Consistent marginals for the ladder with Ising legs and Heisenberg rungs in a field

Each cell n ∈ ℤ has two spins ½, with Pauli matrices (Xₙ, Yₙ, Zₙ) and (X′ₙ, Y′ₙ, Z′ₙ), and

H = Σₙ [XₙXₙ₊₁ + X′ₙX′ₙ₊₁ + XₙX′ₙ + YₙY′ₙ + ZₙZ′ₙ − 0.25 (Zₙ + Z′ₙ)].

Bound the ground-state energy per cell, e, by requiring a cluster's density matrix to look translation invariant.

Gaps and percentages come from the printed, rounded numbers, unless stated otherwise.

On the consecutive sites 1, 1′, 2, 2′, 3 (written 1…3), sharing each term equally among its copies gives

K = (1/2) (X₁X₂ + X₂X₃ + X₁X′₁ + X₂X′₂ + Y₁Y′₁ + Y₂Y′₂ + Z₁Z′₁ + Z₂Z′₂) + X′₁X′₂ − (1/12) (Z₁ + Z₂ + Z₃) − (1/8) (Z′₁ + Z′₂),

whose translates add up to H. The sectors of K begin at −3.7505 for even parity of the number of steps down from all spins up and −3.628 for odd. So e ≥ −3.7505 (bounds are verified and rounded outwards). Averaged over translations, the true state has the same reduced density matrix (marginal) on sites 1, 1′, 2 and on 2, 2′, 3, and minimizing ⟨K⟩ under that condition raises the bound to −3.6722. To see what matters, each row below requires one more operator to have the same mean on all its copies in the cluster. Each was picked for its gain and simplicity, from up to 13 tried at that step.

operator | copies' means in the previous optimal density matrix | e ≥ | part of the full gain so far | lost if only this row is dropped (from unrounded values)
Zₙ | −0.01, −0.01, 0.79 | −3.6880 | 80% | 70%
YₙY′ₙ | −0.714, −0.644 | −3.6782 | 92% | 18%
XₙXₙ₊₁ | −0.677, −0.612 | −3.6736 | 98% | 6%

The multipliers of these conditions add terms that cancel between translates. Rounded, they give the certificate

K′ = 0.3 X₁X₂ + 0.7 X₂X₃ + X′₁X′₂ + 0.5 X₁X′₁ + 0.5 X₂X′₂ + 0.2 Y₁Y′₁ + 0.8 Y₂Y′₂ + 0.5 Z₁Z′₁ + 0.5 Z₂Z′₂ − 0.1 Z₁ − 0.15 Z₂ − 0.125 Z′₁ − 0.125 Z′₂.

The sectors of K′ begin at −3.67431 for even parity and −3.67431 for odd. So e ≥ −3.6744. The last row's −3.6736 uses the multipliers before rounding, and the full −3.6722 uses all the conditions, in separate certificates.

Matrix-product states of bond dimension χ give e ≤ −3.547 (χ = 2) and −3.553 (χ = 4 to 32). The best product state found has −3.016, so the correlation energy is about 0.537. The table's three lower bounds impose no condition, equal means for the terms of H, and equal marginals. The gap from the third to −3.553 is given relative to the correlation energy.

best cluster tried of each length | states | no condition | terms of H | marginals | gap | time
1…2′ | 16 | −3.833 | −3.833 | −3.833 | 52% | 0.02 s
1…3 | 32 | −3.7505 | −3.6736 | −3.6722 | 22% | 0.04 s
1…3′ | 64 | −3.722 | −3.6722 | −3.672 | 22% | 0.06 s
1…4 | 128 | −3.691 | −3.620 | −3.620 | 12% | 0.2 s
1…4′ | 256 | −3.676 | −3.620 | −3.620 | 12% | 1 s

Hence −3.620 ≤ e ≤ −3.553. The lower bound comes from the marginals on sites 1…4′, by a separate certificate that is not printed. On sites 1…4′, operators outside H add nothing to the digits of −3.620.

uncertified mean | optimum on 5 spins | on 8 | trial state
XₙXₙ₊₁ | −0.670 | −0.658 | −0.656
X′ₙX′ₙ₊₁ | −0.670 | −0.658 | −0.656
XₙX′ₙ | −0.999 | −0.998 | −0.998
YₙY′ₙ | −0.662 | −0.647 | −0.615
ZₙZ′ₙ | −0.660 | −0.646 | −0.613
Zₙ | 0.024 | 0.024 | 0.030
Z′ₙ | 0.021 | 0.024 | 0.030

The optimum has entropy 1.00 bits on sites 1…3 but 1.19 on 1, 1′, 2, a drop that no translation-invariant state can have. On 1…4′ the drop is 0.67 bits.

With coefficient g on O = Zₙ + Z′ₙ, equal marginals within sites 1…4 and freshly optimized trial states with χ ≤ 16 give:

g | e ≥ | e ≤ | product state | gap | ⟨O⟩ at the optimum | in the trial state
−0.125 | −3.615 | −3.548 | −3.004 | 12% | 0.024 | 0.028
−0.25 | −3.620 | −3.553 | −3.016 | 12% | 0.048 | 0.059
−0.375 | −3.627 | −3.563 | −3.035 | 12% | 0.074 | 0.095
−0.5 | −3.638 | −3.577 | −3.063 | 12% | 0.103 | 0.134
−0.75 | −3.672 | −3.622 | −3.141 | 10% | 0.172 | 0.225